A donor in a parabolic wire

The confinement has ω_x = 0.1 and ω_y = 0.5. In effective atomic units and without spin, H = ½p² + 0.005x² + 0.125y² − 1/r. Enclose E, the lowest level with even parity under x → −x, even parity under y → −y and even parity under z → −z, in the 3D continuum.

Bounds, including intermediate ones, are rounded outwards (lower ones down, upper ones up), and each ε up to which W ≥ 0 is proved is rounded down. Gaps and percentages come from the printed numbers.

Expanded, H = H₀ − 1/r with H₀ = ½p² + 0.005x² + 0.125y². Its normal modes have Ω = 0.1 along x; Ω = 0.5 along y, and motion along z is free. So its spectrum in the sector starts at E₀ = 0.3.

Dropping the harmonic terms leaves the Coulomb level n = 1, so E ≥ −1/2. Giving 0.465p² to the attraction puts its level n = 1 at −0.5/0.93. Then H₀ − 0.465p² starts at 0.3·√0.07 ≥ 0.0793. Together, E ≥ −0.4584. From above, the trial function e^(−λr) with nℓ, abs(m) = 1s, 0 has ⟨H⟩ = 0.5λ² − λ + 0.13/λ², and λ = 1.2 gives E ≤ −0.3897.

To prove E ≥ ε, show that H − ε has no negative eigenvalue. For a share t of the kinetic energy, write H − ε = [t(p² + λ²)/2 − 1/r] + W. The bracket is diagonal in the Sturmians, which are Coulomb functions with the common exponent λ and ⟨1/r⟩ = 1. Its entries are tλn − 1, with n = radial nodes + ℓ + 1, so only the first few are negative. If W ≥ 0, then W ≥ WP(PWP)⁻¹PW for any projector P (Aronszajn), and with P on a few Sturmians that leaves a finite matrix. For one function φ, with w = ⟨s, Wφ⟩ on each Sturmian s, the determinant changes sign, so that one negative eigenvalue is lifted, if ⟨φ, Wφ⟩ + Σw²/(tλn − 1) < 0. Sturmians left out of a table have w = 0.

Take t = 0.687, λ = 1.3 and ε = −0.4137. Then H₀ − 0.3435p² starts at 0.3·√0.313 ≥ 0.16783. That is at least ε + tλ²/2 = 0.166815, so W ≥ 0. For the single Sturmian φ with nℓ, abs(m) = 1s, 0,
  Wφ = [0.4069/r − 0.4313 + 0.005x² + 0.125y²]φ.
The table has each operator's element between s and φ at λ = 1. By scaling, w is their sum with the weights −0.4313/1.3 ≈ −0.33177, 0.005/1.3³ ≈ 0.0022758 and 0.125/1.3³ ≈ 0.056896, plus 0.4069 for s = φ.
s (nℓ, abs(m)) | overlap | x² | y² | w | tλn − 1 | w²/(tλn − 1)
1s, 0 | 1 | 1 | 1 | 0.13430 | −0.1069 | −0.16872
2s, 0 | −√2/2 | −3√2/2 | −3√2/2 | 0.10907 | 0.7862 | 0.015131
3s, 0 | 0 | √3 | √3 | 0.10249 | 1.6793 | 0.0062551
3d, 2 | 0 | 3√2/2 | −3√2/2 | −0.11587 | 1.6793 | 0.0079949
3d, 0 | 0 | −√6/2 | −√6/2 | −0.072470 | 1.6793 | 0.0031274
4s, 0 | 0 | −1/2 | −1/2 | −0.029586 | 2.5724 | 3.40e-4
4d, 2 | 0 | −√3/2 | √3/2 | 0.047302 | 2.5724 | 8.70e-4
4d, 0 | 0 | 1/2 | 1/2 | 0.029586 | 2.5724 | 3.40e-4
The last column and ⟨φ, Wφ⟩ = 0.13430 add up to −3.6e-4 < 0. That lifts the bracket's only negative entry, so E ≥ −0.4137.

A mixture φ = Σ c·s does better, at t = 0.86, λ = 1.1 and ε = −0.411. Then H₀ − 0.43p² starts at 0.3·√0.14 ≥ 0.11224. That covers ε + tλ²/2 = 0.1093. With ⟨X⟩ for ⟨s, Xφ⟩ at λ = 1.1,
  w = ⟨s, Wφ⟩ = 0.154·n·c − 0.194⟨1⟩ + 0.005⟨x²⟩ + 0.125⟨y²⟩.
s (nℓ, abs(m)) | c | ⟨1⟩ | ⟨x²⟩ | ⟨y²⟩ | w | tλn − 1 | w²/(tλn − 1)
1s, 0 | 8 | 6.630 | 4.417 | 4.417 | 0.5200 | −0.054 | −5.007
2s, 0 | 1 | −3.3244 | −7.4910 | −7.4910 | −0.02090 | 0.892 | 4.9e-4
3s, 0 | 0 | −1.113 | 3.049 | 3.049 | 0.6123 | 1.838 | 0.2040
3d, 2 | 0 | 0 | 7.115 | −7.115 | −0.8538 | 1.838 | 0.3966
3d, 0 | 0 | 0 | −4.108 | −4.108 | −0.5340 | 1.838 | 0.1551
4s, 0 | 0 | 0 | 1.776 | 1.776 | 0.2309 | 2.784 | 0.019
4d, 2 | 0 | 0 | 0.3158 | −0.3158 | −0.03790 | 2.784 | 5.2e-4
4d, 0 | 0 | 0 | −0.1823 | −0.1823 | −0.02370 | 2.784 | 2.0e-4
5s, 0 | 0 | 0 | −1.188 | −1.188 | −0.1544 | 3.73 | 0.0064
5d, 2 | 0 | 0 | −1.721 | 1.721 | 0.2065 | 3.73 | 0.011
5d, 0 | 0 | 0 | 0.9939 | 0.9939 | 0.1292 | 3.73 | 0.0045
Here Σ cw = 4.139 and the last column sums to −4.209. Their total is negative, so E ≥ −0.411.

Now P takes all Sturmians with n ≤ N. The upper bound is Rayleigh–Ritz's in the same shells, with its own λ, and both are checked in interval arithmetic.
N | functions | λ | t | lower | upper | gap/binding | seconds, given λ
1 | 1 | 1.3 | 0.687 | −0.4135 | −0.389 | 0.035 | 0.03
2 | 2 | 1.7 | 0.44 | −0.4126 | −0.396 | 0.023 | 0.01
3 | 5 | 1.4 | 0.608 | −0.40805 | −0.40646 | 0.0022 | 0.03
5 | 14 | 1.4 | 0.6 | −0.40753 | −0.407360 | 2.4e-4 | 0.02
7 | 30 | 2 | 0.326 | −0.407431 | −0.4074075 | 3.3e-5 | 0.04
10 | 70 | 2 | 0.32 | −0.40741673 | −0.40741624 | 6.9e-7 | 0.04
λ and t are only roughly tuned in each row, so a row can do worse than an earlier bound. The binding energy obeys 0.70741624 ≤ E₀ − E ≤ 0.70741673, and relative gaps use its lower end. The earlier lower bounds fall short of the best upper one by 13% (free atom), 7.2% (shared kinetic energy), 0.89% (one-function projection) and 0.51% (mixture).

Perturbation theory from −1/2 adds 0.13 at first order, and −0.06056 (ℓ = 0) and −0.05008 (ℓ = 2) at second order. Its total, −0.4806, is below the best lower bound by 10% of the binding energy.

Keeping only the lowest angular momenta, at N = 7 and the same λ, with t searched afresh:
max ℓ | its weight in ψ at N = 10 (uncertified) | lower | upper
0 | 0.99117 | −0.4120 | −0.3975
2 | 0.00861 | −0.40763 | −0.40702
4 | 2.2e-4 | −0.407442 | −0.407392

At N = 7 and λ = 2, a small t leaves more Sturmians with tλn < 1, and a large t makes W ≥ 0 fail sooner:
t | 1/(tλ) | W ≥ 0 is proved up to ε = | lower
0.03 | 16.7 | 0.2354 | none found
0.08 | 6.25 | 0.1277 | −0.40783
0.2 | 2.50 | −0.1317 | −0.407459
0.326 | 1.53 | −0.4058 | −0.407431
0.65 | 0.769 | −1.1226 | −1.123

The best Ritz function's moments (uncertified), with the first trial's in brackets, are ⟨1/r⟩ ≈ 1.12 (1.20), ⟨x²⟩ ≈ 0.811 (0.694), ⟨y²⟩ ≈ 0.568 (0.694) and ⟨z²⟩ ≈ 0.835 (0.694).

Other levels, bounded the same way:
sector | level | lower | upper | level − E ≥ | ≤
even in x, even in y, odd in z | 1 | 0.08226 | 0.08230 | 0.48967 | 0.48972
odd in x, even in y, even in z | 1 | 0.11163 | 0.11164 | 0.51904 | 0.51906
odd in x, even in y, odd in z | 1 | 0.25542 | 0.25589 | 0.66283 | 0.66331

The sector's lowest level of H + gy² is concave in g, and its slope is the mean ⟨y²⟩. So the chords between lower bounds at ±g and E ≤ −0.40741624 enclose that mean.
g | lower at g | lower at −g | mean ≥ | ≤
0.002 | −0.40628267 | −0.40855578 | 0.5667 | 0.5698
0.0001 | −0.40735991 | −0.40747356 | 0.5633 | 0.5732
0.00002 | −0.40740536 | −0.40742809 | 0.544 | 0.593